Exact dimer ground states of a spin-(½, ½, 1) chain with one dimer and a lone spin per cell

Each cell n ∈ ℤ has spins aₙ, bₙ and cₙ of lengths ½, ½ and 1 (ħ = 1), in that order. With Tₙ = aₙ + bₙ,

H = D + λV, D = Σₙ 0.5 Tₙ², V = Σₙ [bₙ·Tₙ₊₁ + cₙ·Tₙ₊₁ + 2 cₙ·Tₙ].

Singlets on these dimers have energy 0. Bracket the range −λ₋ ≤ λ ≤ λ₊ in which no state is lower.

Bounds are rounded outwards (lower ones down, upper ones up), but values after ≈ are rounded to the nearest. Percentages come from the printed bounds.

If C is a spin, or a sum of spins, outside a dimer of total spin T, and has length at most ℓ, then −r T²/2 ≤ C·T ≤ ℓ T²/2, with r = 1 for ℓ = ½ and ℓ + 1 otherwise, the triplet being the worst case. H ≥ 0 as long as each dimer's term in D pays for its terms in λV.

For λ > 0, the terms of V, grouped by dimer, obey (bₙ₋₁ + cₙ₋₁ + cₙ)·Tₙ + cₙ·Tₙ ≥ −(7/2 + 2) Tₙ²/2, so λ₊ ≥ 2/11. H is also the sum of the translates of

0.5 T₂² + λ[b₁·T₂ + c₁·T₂ + 2 c₂·T₂],

which on b₁…c₂ first turns negative at |λ| = 0.2336 for total spin ½, 0.1979 for 3/2 and 0.6107 for 5/2 (and no sooner for any other), so λ₊ ≥ 0.197.

Any state with ⟨λV⟩ < 0 wins once |λ| > ⟨D⟩/|⟨V⟩|. Trial states that gained little or nothing are left out. As a product state that repeats every two cells, couple a₁ with b₁ to a singlet, so that ⟨a₁·b₁⟩ = −3/4; couple c₁ with a₂ to total spin ½, pointing up, so that ⟨c₁·a₂⟩ = −1, ⟨cᶻ₁⟩ = 2/3 and ⟨aᶻ₂⟩ = −1/6; likewise c₂ with b₂, pointing up. Per cell this has ⟨D⟩ = 7/18 and ⟨V⟩ = −5/3, so λ₊ ≤ 7/30 ≈ 0.2333. The best state of a finite run, with singlets and unpolarized lone spins elsewhere, gives λ₊ ≤ 0.2153 on c₁…c₂ (total spin 1), 0.2106 on a₁…c₂ (1), 0.2098 on c₁…c₃ (1), 0.2096 on a₁…c₃ (1) and 0.2095 on c₁…c₄ (1). Sharing each term among its copies in a cluster, equally or optimally, gives these lower bounds on λ₊:

best cluster tried of each length | equal shares | optimized | short of 0.2095 by | time
b₁…c₂ | 0.197 | 0.197 | 6.0% | 0.02 s
a₁…c₂ | 0.158 | 0.198 | 5.5% | 0.03 s
c₁…c₃ | 0.196 | 0.2041 | 2.6% | 0.06 s
b₁…c₃ | 0.197 | 0.2055 | 1.9% | 0.1 s
a₁…c₃ | 0.180 | 0.2057 | 1.8% | 0.3 s
c₁…c₄ | 0.2030 | 0.2071 | 1.1% | 3 s
a₁…b₄ | 0.157 | 0.2058 | 1.8% | 9 s

So 0.2071 ≤ λ₊ ≤ 0.2095. The lower bound comes from the row c₁…c₄, and the upper from the finite run c₁…c₄, by separate certificates that are not printed.

For λ < 0, the terms of −V, grouped by dimer, obey −(bₙ₋₁ + cₙ₋₁ + cₙ)·Tₙ − cₙ·Tₙ ≥ −(5/2 + 1) Tₙ²/2, so λ₋ ≥ 2/7.

As a product state that repeats every cell, point a₁, b₁, c₁ up. Per cell this has ⟨D⟩ = 1 and ⟨V⟩ = 7/2, so λ₋ ≤ 2/7 ≈ 0.2857. So λ₋ = 2/7 exactly.